The band edge of a layered potential

(a) A particle on the line has H = −d²/dx² + V (ħ²/2m = 1). V is periodic, and each period has layers of widths w = (1, 1/2, 1/2, 1/2, 1/2) and heights h = (0, 4, 8, 10, 1). Enclose the bottom E₀ of the spectrum.
(b) As in (a), with h = (0, 4, 8, 10, 3).
(c) As in (a), with h = (0, 4, 8, 10, 8).

Bounds are rounded outwards (lower ones down, upper ones up), the free gap is rounded down, and the rank-one test's sum is rounded up. Percentages come from the rounded numbers as printed.

(a) The bottom belongs to a periodic function, and H ≥ V + W′ − W² for any W. The mean of V is μ = (2 + 4 + 5 + 1/2)/3 = 23/6, an upper bound. With W′ = μ − V, W passes the interfaces at 0, 23/6, 15/4, 5/3, −17/12, 0 plus a constant, so centring it gives E₀ ≥ 23/6 − (21/8)² = −587/192 > −3.058, no better than min V.

On one period −d²/dx² ≥ Δ(1 − |1⟩⟨1|), with Δ ≤ 4π²/(Σw)², the free gap, and |1⟩ the normalized constant. By Cauchy–Schwarz, H ≥ E if E < Δ and Σw/(h + Δ − E) ≤ Σw/Δ. Here 4π²/9 > 13/3 = Δ, and E = 7/4 passes the rank-one test: 12/31 + 6/79 + 6/127 + 6/151 + 6/43 ≤ 0.6896 ≤ 9/13. So E₀ ≥ 7/4 = 1.75.

For an upper bound let g be periodic with mean zero and g″ = V − μ, so that ∫Vg = −∫g′². At depth t in each layer, the first-order correction is
  g = 53/72 + 13t/8 − 23t²/12: ∫g′² = 2263/1728, ∫g² = 1847/2160
  g = 4/9 − 53t/24 + t²/12: ∫g′² = 8113/3456, ∫g² = 829/15360
  g = −23/36 − 17t/8 + 25t²/12: ∫g′² = 2653/3456, ∫g² = 14087/27648
  g = −85/72 − t/24 + 37t²/12: ∫g′² = 5257/3456, ∫g² = 63769/138240
  g = −31/72 + 73t/24 − 17t²/12: ∫g′² = 9697/3456, ∫g² = 407/5120
In all ∫g′² = 5041/576, ∫g² = 135431/69120 and ∫(V − μ)g² = 76387/51840. So 1 + (2/3)g gives E₀ ≤ 23/6 + (−5041/648 + 76387/116640)/(3 + 135431/155520) < 1.993.

So 1.750 ≤ E₀ ≤ 1.993, a gap of 13% of the depth below V's mean (1.89). Numerically (uncertified) E₀ ≈ 1.9396. On the same scale the lower bounds −3.058 and 1.750 miss it by 264% and 10%, and the upper bounds 3.834 and 1.993 by 100% and 2.8%.

(b) The mean of V is μ = (2 + 4 + 5 + 3/2)/3 = 25/6, an upper bound. With W′ = μ − V, W passes the interfaces at 0, 25/6, 17/4, 7/3, −7/12, 0 plus a constant, so centring it gives E₀ ≥ 25/6 − (29/12)² = −241/144 > −1.68, no better than min V.

Here 4π²/9 > 13/3 = Δ, and E = 2 passes the rank-one test: 3/7 + 3/38 + 3/62 + 3/74 + 3/32 ≤ 0.6902 ≤ 9/13. So E₀ ≥ 2.

At depth t in each layer, the first-order correction is
  g = 43/72 + 49t/24 − 25t²/12: ∫g′² = 2503/1728, ∫g² = 379/432
  g = 5/9 − 17t/8 − t²/12: ∫g′² = 8113/3456, ∫g² = 6781/138240
  g = −19/36 − 53t/24 + 23t²/12: ∫g′² = 3229/3456, ∫g² = 60859/138240
  g = −83/72 − 7t/24 + 35t²/12: ∫g′² = 3577/3456, ∫g² = 13781/27648
  g = −41/72 + 21t/8 − 7t²/12: ∫g′² = 9457/3456, ∫g² = 7949/138240
In all ∫g′² = 4897/576, ∫g² = 132887/69120 and ∫(V − μ)g² = 44813/51840. So 1 + (2/3)g gives E₀ ≤ 25/6 + (−4897/648 + 44813/116640)/(3 + 132887/155520) < 2.31.

So 2.00 ≤ E₀ ≤ 2.31, a gap of 16% of the depth below V's mean (1.93). Numerically (uncertified) E₀ ≈ 2.240. On the same scale the lower bounds −1.68 and 2.00 miss it by 203% and 12%, and the upper bounds 4.17 and 2.31 by 100% and 3.6%.

(c) The mean of V is μ = (2 + 4 + 5 + 4)/3 = 5, an upper bound. With W′ = μ − V, W passes the interfaces at 0, 5, 11/2, 4, 3/2, 0 plus a constant, so centring it gives E₀ ≥ 5 − (11/4)² = −41/16 > −2.57, no better than min V.

Here 4π²/9 > 13/3 = Δ, and E = 13/6 passes the rank-one test: 6/13 + 3/37 + 3/61 + 3/73 + 3/61 ≤ 0.683 ≤ 9/13. So E₀ ≥ 13/6 > 2.16.

At depth t in each layer, the first-order correction is
  g = 1/4 + 37t/12 − 5t²/2: ∫g′² = 349/144, ∫g² = 53/54
  g = 5/6 − 23t/12 − t²/2: ∫g′² = 679/288, ∫g² = 3379/34560
  g = −1/4 − 29t/12 + 3t²/2: ∫g′² = 427/288, ∫g² = 10201/34560
  g = −13/12 − 11t/12 + 5t²/2: ∫g′² = 91/288, ∫g² = 4229/6912
  g = −11/12 + 19t/12 + 3t²/2: ∫g′² = 811/288, ∫g² = 4681/34560
In all ∫g′² = 451/48, ∫g² = 12221/5760 and ∫(V − μ)g² = −157/240. So 1 + (2/3)g gives E₀ ≤ 5 + (−451/54 − 157/540)/(3 + 12221/12960) < 2.81.

So 2.16 ≤ E₀ ≤ 2.81, a gap of 28% of the depth below V's mean (2.30). Numerically (uncertified) E₀ ≈ 2.702. On the same scale the lower bounds −2.57 and 2.16 miss it by 229% and 24%, and the upper bounds 5.00 and 2.81 by 100% and 4.7%.